Vibrational levels v = 0 to 7 of ¹⁰B³⁵Cl⁺

The ²Σ⁺ state of ¹⁰B³⁵Cl⁺, not rotating and with electron spin ignored, is modelled in cm⁻¹ on the whole line by

H = −7.818 d²/dx² + V, V = 44900y² + 2300y³ − 800y⁴ − 2900y⁵ + 900y⁶, y = 1 − e⁻ˣ < 1.

Here x = 1.9(r − 1.604) for a bond length r in Å, and the reduced mass 7.7841 u gives the kinetic coefficient K = 7.818. V was fitted to CCSD(T)/def2-TZVPP energies from 1.39 to 1.94 Å (rms error 2 cm⁻¹ about its unrounded minimum) and made to keep a single well outside that range; the rounded numbers define H.

Enclose the eigenvalues E₀ < … < E₇. Could a single Morse curve have these 8 levels? All claims are about this model, not about experiment.

Bounds, including derived ones and any figure marked "at least", are rounded outwards (lower ones down, upper ones up). Unless stated otherwise, widths and differences come from the printed numbers.

A lower bound on E₇ from a trial function needs one on E₈ first. The Morse curve M = 44200(y + 0.002)² − 9 lies under V, since V − M ≈ 8.823 − 176.8y + 700y² + 2300y³ − 800y⁴ − 2900y⁵ + 900y⁶ is never negative for y ≤ 1 (Sturm's theorem). Its levels, 1178.031(v + ½) − 7.818(v + ½)² − 9, are lower bounds by the min–max principle: E₀ ≥ 578.0, E₁ ≥ 1740.4, E₂ ≥ 2887.2, E₃ ≥ 4018.3, E₄ ≥ 5133.8, E₅ ≥ 6233.6, E₆ ≥ 7317.8, E₇ ≥ 8386.4 and E₈ ≥ 9439.4.

As trial functions take φ_v = exp(−(75.48 − v)x − 75.8e⁻ˣ) L_v^(150.96 − 2v)(151.6e⁻ˣ), with L a Laguerre polynomial. They are the eigenfunctions of a Morse curve close to 44919(y + 0.00237)², and their mean energies ε and variances σ² are rational. Kato's inequalities, ε − σ²/(β − ε) ≤ E_v ≤ ε + σ²/(ε − α) for E_(v−1) ≤ α < ε < β ≤ E_(v+1), pass each level's best bound so far to its neighbour. Going down, the first step is 8463.436 − 750.0/(9439.4 − 8463.436) for E₇. Going up from E₀ ≤ 590.68, the first step is 1760.559 + 431.2/1169.879 for E₁.

v | ε | σ² | lower | upper
0 | 590.676 | 196.8 | 590.50 | 590.68
1 | 1760.559 | 431.2 | 1760.18 | 1760.93
2 | 2915.495 | 438.2 | 2915.11 | 2915.88
3 | 4055.409 | 362.0 | 4055.08 | 4055.73
4 | 5180.228 | 303.2 | 5179.95 | 5180.50
5 | 6289.883 | 327.3 | 6289.58 | 6290.18
6 | 7384.307 | 471.3 | 7383.87 | 7384.74
7 | 8463.436 | 750.0 | 8462.66 | 8464.14

Lehmann's method uses all functions at once: if (H − λ)(H − 9439.4) is negative on a j-dimensional space, at least j levels lie between λ and 9439.4, and as at most 8 lie below that, E_(8−j) > λ. Take exp(−(68.48 + k)x − 75.8e⁻ˣ) for k = 0, …, N − 1, which span φ₀ to φ₇ at N = 8. With Ritz values from above, the widths for some of the levels, in parts per million of the fundamental (1170 cm⁻¹), are as follows. The first row is the table above, and the others are taken before rounding. Only the first row's time includes optimizing the exponents.

functions | E₀ | E₁ | E₃ | E₅ | E₆ | E₇ | time
one each | 150 | 640 | 560 | 510 | 740 | 1300 | 800 ms
N = 8 | <0.001 | <0.001 | 1.3 | 69 | 140 | 500 | 10 ms
N = 12 | <0.001 | <0.001 | <0.001 | <0.001 | 0.016 | 2.5 | 20 ms
N = 16 | <0.001 | <0.001 | <0.001 | <0.001 | <0.001 | <0.001 | 20 ms

For v = 2, 3 and 4, ε is provably below E_v (by up to 0.039), so the mean alone would have been a false upper bound. The best of these enclosures for ¹⁰B³⁵Cl⁺, rounded outwards, are:

v | E_v | E_v − 2E_(v−1) + E_(v−2)
0 | [590.5131, 590.5132] | –
1 | [1760.5265, 1760.5266] | –
2 | [2915.5238, 2915.5239] | [−15.0163, −15.0159]
3 | [4055.4476, 4055.4477] | [−15.0737, −15.0733]
4 | [5180.2405, 5180.2406] | [−15.1311, −15.1307]
5 | [6289.8455, 6289.8456] | [−15.1881, −15.1877]
6 | [7384.2060, 7384.2061] | [−15.2447, −15.2443]
7 | [8463.2661, 8463.2662] | [−15.3006, −15.3002]

A Morse spectrum has equal second differences, so these levels are not one. Extrapolating it from the lowest three gives 21E₂ − 35E₁ + 15E₀ for v = 7. That lies in [8465.2653, 8465.2724], and is too high by at least 1.9 cm⁻¹.

Gaps and ratios use the printed bounds unless stated. Intermediate decimals and uncertified values are each rounded from full precision.